Order of two Bloch levels at M in a hexagonal lattice with space group P6₃

A particle in the infinite continuum has H = −∇² + V, with

V = 0.2 C₁ + 0.2 C₂ + 0.1 C₃
C₁ = [sin x − sin y − sin(x − y)] sin z
C₂ = [sin x − sin y − sin(x − y)] cos z
C₃ = [sin(2x − y) − sin(x − 2y) − sin(x + y)] cos z

The coordinates are the phases bᵢ·r of the cell's reciprocal basis, so ∇² = ∂x² + ∂x∂y + ∂y² + 1.5∂z², with energies in units of ħ²b₁²/2m. Reciprocal vectors G = (h, j, l) have integer entries, and |G|² = h² + hj + j² + 1.5l².

At Bloch vector k = (1/2, 0, 0), sector A is even under (x, y, z) → (−x, −y, z + π). Sector B is odd under (−x, −y, z + π). Bound their lowest levels, E_A and E_B, and Δ = E_B − E_A.

Bounds are rounded outwards (lower ones down, upper ones up), and each term in a sum's upper bound is rounded up. Percentages and bounds on Δ come from the printed numbers.

Term by term V ≥ −(0.2×3 + 0.2×3 + 0.1×3) = −1.5, and subdividing the cell proves V ≥ v = −0.735.

Sector A has symmetrized waves of kinetic energy 0.25, 0.75, 1.75, …, of which 13 are needed.

function | kinetic energy t | mean square
f₁ = cos(x/2) | 0.25 | 1/2
f₂ = sin(x/2) sin z | 1.75 | 1/4
f₃ = sin(x/2) cos z | 1.75 | 1/4
f₄ = sin(3x/2 − y) sin z | 3.25 | 1/4
f₅ = sin(3x/2 − y) cos z | 3.25 | 1/4
f₆ = sin(x/2 + y) sin z | 3.25 | 1/4
f₇ = sin(x/2 + y) cos z | 3.25 | 1/4
f₈ = sin(3x/2) sin z | 3.75 | 1/4
f₉ = sin(3x/2) cos z | 3.75 | 1/4
f₁₀ = sin(3x/2 − 2y) cos z | 4.75 | 1/4
f₁₁ = sin(x/2 − 2y) cos z | 4.75 | 1/4
f₁₂ = sin(5x/2 − y) cos z | 6.25 | 1/4
f₁₃ = sin(3x/2 + y) cos z | 6.25 | 1/4

C₁f₁ = (1/2) f₂ − (1/2) f₄ − (1/2) f₆ + (1/2) f₈
C₂f₁ = (1/2) f₃ − (1/2) f₅ − (1/2) f₇ + (1/2) f₉
C₃f₁ = (1/2) f₅ − (1/2) f₇ − (1/2) f₁₀ − (1/2) f₁₁ + (1/2) f₁₂ − (1/2) f₁₃
Vf₁ = 0.1 f₂ + 0.1 f₃ − 0.1 f₄ − 0.05 f₅ − 0.1 f₆ − 0.15 f₇ + 0.1 f₈ + 0.1 f₉ − 0.05 f₁₀ − 0.05 f₁₁ + 0.05 f₁₂ − 0.05 f₁₃

So f₁ has energy θ = 0.25, and squared couplings (after normalization) w₂ = 0.1²/2 = 0.005, w₃ = 0.1²/2 = 0.005, w₄ = 0.1²/2 = 0.005, w₅ = 0.05²/2 = 0.00125, w₆ = 0.1²/2 = 0.005, w₇ = 0.15²/2 = 0.01125, w₈ = 0.1²/2 = 0.005, w₉ = 0.1²/2 = 0.005, w₁₀ = 0.05²/2 = 0.00125, w₁₁ = 0.05²/2 = 0.00125, w₁₂ = 0.05²/2 = 0.00125 and w₁₃ = 0.05²/2 = 0.00125. W = V − v is nonnegative with mean 0.735 in f₁, so Cauchy–Schwarz gives W ≥ |Wf₁⟩⟨Wf₁|/⟨f₁, Wf₁⟩ (Aronszajn). This rank-one term lifts the lowest level of −∇² + v from −0.485 to at least E, for any E between that and the next level, 0.015, at which Σ w/(t + v − E) ≤ 0.735²/(E + 0.485) − 0.735. At E = 0.01 the left side is 0.01/1.005 + 0.0225/2.505 + 0.01/3.005 + 0.0025/4.005 + 0.0025/5.505 ≤ 0.010 + 0.009 + 0.004 + 0.001 + 0.001 = 0.025 and the right is at least 0.356, so E_A ≥ 0.01. V averages 0 in f₇, so f₁ + u f₇ has energy (0.25 − 0.15 u + 1.625 u²)/(1 + 0.5 u²), and u = 0.05 gives E_A ≤ 0.25.

Sector B starts at t = 0.25, 0.75, 1.75, …, of which 15 are needed.

function | t | mean square
g₁ = sin(x/2) | 0.25 | 1/2
g₂ = cos(x/2) cos z | 1.75 | 1/4
g₃ = cos(x/2) sin z | 1.75 | 1/4
g₄ = cos(x/2 − y) cos z | 2.25 | 1/4
g₅ = cos(x/2 − y) sin z | 2.25 | 1/4
g₆ = cos(3x/2 − y) cos z | 3.25 | 1/4
g₇ = cos(3x/2 − y) sin z | 3.25 | 1/4
g₈ = cos(x/2 + y) cos z | 3.25 | 1/4
g₉ = cos(x/2 + y) sin z | 3.25 | 1/4
g₁₀ = cos(3x/2) cos z | 3.75 | 1/4
g₁₁ = cos(3x/2) sin z | 3.75 | 1/4
g₁₂ = cos(3x/2 − 2y) cos z | 4.75 | 1/4
g₁₃ = cos(x/2 − 2y) cos z | 4.75 | 1/4
g₁₄ = cos(5x/2 − y) cos z | 6.25 | 1/4
g₁₅ = cos(3x/2 + y) cos z | 6.25 | 1/4

C₁g₁ = (1/2) g₃ − g₅ + (1/2) g₇ + (1/2) g₉ − (1/2) g₁₁
C₂g₁ = (1/2) g₂ − g₄ + (1/2) g₆ + (1/2) g₈ − (1/2) g₁₀
C₃g₁ = (1/2) g₆ − (1/2) g₈ + (1/2) g₁₂ − (1/2) g₁₃ − (1/2) g₁₄ + (1/2) g₁₅
Vg₁ = 0.1 g₂ + 0.1 g₃ − 0.2 g₄ − 0.2 g₅ + 0.15 g₆ + 0.1 g₇ + 0.05 g₈ + 0.1 g₉ − 0.1 g₁₀ − 0.1 g₁₁ + 0.05 g₁₂ − 0.05 g₁₃ − 0.05 g₁₄ + 0.05 g₁₅

Here θ = 0.25, and w₂ = 0.1²/2 = 0.005, w₃ = 0.1²/2 = 0.005, w₄ = 0.2²/2 = 0.02, w₅ = 0.2²/2 = 0.02, w₆ = 0.15²/2 = 0.01125, w₇ = 0.1²/2 = 0.005, w₈ = 0.05²/2 = 0.00125, w₉ = 0.1²/2 = 0.005, w₁₀ = 0.1²/2 = 0.005, w₁₁ = 0.1²/2 = 0.005, w₁₂ = 0.05²/2 = 0.00125, w₁₃ = 0.05²/2 = 0.00125, w₁₄ = 0.05²/2 = 0.00125 and w₁₅ = 0.05²/2 = 0.00125. Now W has mean 0.735, and E = 0.01 lies between −0.485 and 0.015. The sum is 0.01/1.005 + 0.04/1.505 + 0.0225/2.505 + 0.01/3.005 + 0.0025/4.005 + 0.0025/5.505 ≤ 0.010 + 0.027 + 0.009 + 0.004 + 0.001 + 0.001 = 0.052, against 0.735²/0.495 − 0.735 ≥ 0.356, so E_B ≥ 0.01. V averages 0 in g₄, so g₁ + u g₄ has energy (0.25 − 0.2 u + 1.125 u²)/(1 + 0.5 u²), and u = 0.1 gives E_B ≤ 0.25.

So far −0.24 ≤ Δ ≤ 0.24, which leaves the order open. Now let P project on a sector's n functions of least kinetic energy, listed above or not. Ritz's upper bound ignores the rest. Schur's lower bound keeps the couplings to them, but lowers V to −0.735 among them. Aronszajn's lowers W = V + 0.735 ≥ 0 to WP(PWP)⁻¹PW, and also bounds the second level, which Temple's inequality needs.

sector | n | Ritz (upper) | Schur | Aronszajn | Temple | (upper − best lower)/splitting | time
A | 1 | 0.25 | 0.01 | 0.01 | no bound | 1250% | 4 ms
A | 6 | 0.243 | 0.227 | 0.228 | 0.157 | 78% | 6 ms
A | 15 | 0.2350 | 0.2302 | 0.2302 | 0.2017 | 25% | 7 ms
A | 39 | 0.231129 | 0.231099 | 0.231099 | 0.230614 | 0.16% | 13 ms
A | 90 | 0.23110270 | 0.23110183 | 0.23110183 | 0.23107701 | 0.0045% | 33 ms
A | 204 | 0.23110188 | 0.23110187 | 0.23110187 | 0.23110183 | 5.2×10⁻⁵% | 0.1 s
B | 1 | 0.25 | 0.01 | 0.01 | no bound | 1250% | 4 ms
B | 6 | 0.244 | 0.197 | 0.201 | 0.083 | 224% | 5 ms
B | 15 | 0.2160 | 0.2109 | 0.2110 | 0.1844 | 26% | 6 ms
B | 39 | 0.211977 | 0.211887 | 0.211888 | 0.210685 | 0.46% | 13 ms
B | 90 | 0.2118970 | 0.2118949 | 0.2118949 | 0.2118481 | 0.011% | 31 ms
B | 204 | 0.21189507 | 0.21189506 | 0.21189506 | 0.21189500 | 5.2×10⁻⁵% | 0.1 s

Hence −0.01920682 ≤ Δ ≤ −0.01920680, and B is lower. Among all the levels at this k (uncertified), E_A is band 2 and E_B is band 1.

First-order perturbation theory gives Δ = 0, missing the splitting. Second order gives 0.25 − 0.01/1.5 − 0.0225/3 − 0.01/3.5 − 0.0025/4.5 − 0.0025/6 ≈ 0.232004 for A, which is provably too high, by about 4.7% of |Δ|. For B it gives 0.25 − 0.01/1.5 − 0.04/2 − 0.0225/3 − 0.01/3.5 − 0.0025/4.5 − 0.0025/6 ≈ 0.212004, which is provably too high, by about 0.57% of |Δ|.

Against E_B ≈ 0.211895, at n = 15 the Ritz value, 0.215953, is 0.004058 too high and the Schur bound, 0.210997, is 0.000898 too low. The omitted part of the state has mean kinetic energy 4.1 and mean potential −0.05 (uncertified), where the bound assumes −0.735. Giving every omitted function the least of their kinetic energies, 3.75, makes the Schur bound 0.210139, which multiplies its error by 2.0. Using the floor −1.5 instead makes the Schur bound 0.209349, which multiplies its error by 2.8.